Consistent marginals for the spin-1 Ising chain with single-ion anisotropy and a field along z

Each site n ∈ ℤ has a spin Sₙ of length 1 (ħ = 1), and

H = Σₙ [−SˣₙSˣₙ₊₁ − 0.5 [(Sᶻₙ)² + Sᶻₙ]].

Bound the ground-state energy per site, e, by requiring a cluster's density matrix to look translation invariant.

Gaps and percentages come from the printed, rounded numbers, unless stated otherwise.

On S₁S₂S₃, sharing each term equally among its copies gives

K = −(1/2) (Sˣ₁Sˣ₂ + Sˣ₂Sˣ₃) − (1/6) [(Sᶻ₁)² + (Sᶻ₂)² + (Sᶻ₃)² + Sᶻ₁ + Sᶻ₂ + Sᶻ₃],

whose translates add up to H. The sectors of K begin at −1.37104 for even parity of the number of steps down from all spins up and −1.350 for odd. So e ≥ −1.3711 (bounds are verified and rounded outwards). Averaged over translations, the true state has the same reduced density matrix (marginal) on S₁S₂ and S₂S₃, and minimizing ⟨K⟩ under that condition raises the bound to −1.3573. To see what matters, each row below requires one more operator to have the same mean on all its copies in the cluster. Each was picked for its gain and simplicity, from up to 13 tried at that step.

operator | copies' means in the previous optimal density matrix | e ≥ | part of the full gain so far | lost if only this row is dropped (from unrounded values)
Sᶻₙ | 0.48, 0.29, 0.48 | −1.3611 | 72% | 9%
(Sᶻₙ)² | 0.675, 0.631, 0.675 | −1.3578 | 96% | 8%
(Sˣₙ)² | 0.937, 0.934, 0.937 | −1.3573 | 100% | 4%

The multipliers of these conditions add terms that cancel between translates. Rounded, they give the certificate

K′ = −0.5 Sˣ₁Sˣ₂ − 0.5 Sˣ₂Sˣ₃ − 0.1 (Sᶻ₁)² − 0.3 (Sᶻ₂)² − 0.1 (Sᶻ₃)² − 0.05 Sᶻ₁ − 0.4 Sᶻ₂ − 0.05 Sᶻ₃ + 0.2 (Sˣ₁)² − 0.4 (Sˣ₂)² + 0.2 (Sˣ₃)².

The sectors of K′ begin at −1.3578 for even parity and −1.347 for odd. So e ≥ −1.3578. The last row's −1.3573 uses the multipliers before rounding, in a separate certificate.

On S₁…S₄, equal shares give −1.3663, and equal marginals on S₁S₂S₃ and S₂S₃S₄ give −1.3508.

operator | copies' means in the previous optimal density matrix | e ≥ | part of the full gain so far | lost if only this row is dropped (from unrounded values)
Sᶻₙ | 0.51, 0.28, 0.28, 0.51 | −1.3543 | 77% | 18%
(Sᶻₙ)² | 0.662, 0.617, 0.617, 0.662 | −1.3518 | 94% | 13%
SˣₙSˣₙ₊₁ | 0.861, 0.851, 0.861 | −1.3511 | 98% | 3%
Sᶻₙ(Sᶻₙ₊₁)² | 0.244, 0.250, 0.252 | −1.3510 | 99% | 0.7%

Rounded, the multipliers of these conditions give

K″ = −0.16 Sˣ₁Sˣ₂ − 0.52 Sˣ₂Sˣ₃ − 0.32 Sˣ₃Sˣ₄ − 0.04 (Sᶻ₁)² − 0.16 (Sᶻ₂)² − 0.22 (Sᶻ₃)² − 0.08 (Sᶻ₄)² − 0.02 Sᶻ₁ − 0.18 Sᶻ₂ − 0.22 Sᶻ₃ − 0.08 Sᶻ₄ − 0.04 Sᶻ₁(Sᶻ₂)² + 0.02 Sᶻ₂(Sᶻ₃)² + 0.02 Sᶻ₃(Sᶻ₄)².

The sectors of K″ begin at −1.3513 for even parity and −1.347 for odd. So e ≥ −1.3513. The last row's −1.3510 uses the multipliers before rounding, and the full −1.3508 uses all the conditions, in separate certificates.

Matrix-product states of bond dimension χ give e ≤ −1.34802 (χ = 2) and −1.34803 (χ = 4 to 32). The best product state found has −1.34609, so the correlation energy is about 0.00194. The table's three lower bounds impose no condition, equal means for the terms of H, and equal marginals. The gap from the third to −1.34803 is given relative to the correlation energy.

cluster | states | no condition | terms of H | marginals | gap | time
S₁S₂ | 9 | −1.388 | −1.388 | −1.388 | 21× | 0.4 s
S₁S₂S₃ | 27 | −1.3711 | −1.3578 | −1.3573 | 478% | 0.03 s
S₁…S₄ | 81 | −1.3663 | −1.3511 | −1.3508 | 143% | 0.07 s
S₁…S₅ | 243 | −1.364 | −1.3492 | −1.34892 | 46% | 2 s

Hence −1.34892 ≤ e ≤ −1.34803. The lower bound comes from the marginals on S₁…S₅, by a separate certificate that is not printed. On S₁…S₅, operators outside H close 24% of the gap left at −1.3492.

uncertified mean | optimum on 3 spins | on 5 | trial state
SˣₙSˣₙ₊₁ | 0.845 | 0.869 | 0.875
(Sᶻₙ)² | 0.646 | 0.617 | 0.611
Sᶻₙ | 0.378 | 0.343 | 0.336
(Sˣₙ)² | 0.937 | 0.947 | 0.949

The optimum has entropy under 0.01 bits on S₁S₂S₃ but 0.95 on S₁S₂, a drop that no translation-invariant state can have. On S₁…S₅ the drop is 0.97 bits.

With coefficient g on O = Sᶻₙ, equal marginals within S₁…S₄ and freshly optimized trial states with χ ≤ 16 give:

g | e ≥ | e ≤ | product state | gap | ⟨O⟩ at the optimum | in the trial state
−0.25 | −1.28658 | −1.28599 | −1.28572 | 219% | 0.166 | 0.163
−0.5 | −1.3508 | −1.34803 | −1.34609 | 143% | 0.353 | 0.336
−0.75 | −1.4673 | −1.4557 | −1.4470 | 133% | 0.585 | 0.532
−1 | −1.641 | −1.621 | −1.589 | 63% | 0.787 | 0.815
−1.5 | −2.0808 | −2.0737 | −2.0000 | 9.6% | 0.934 | 0.948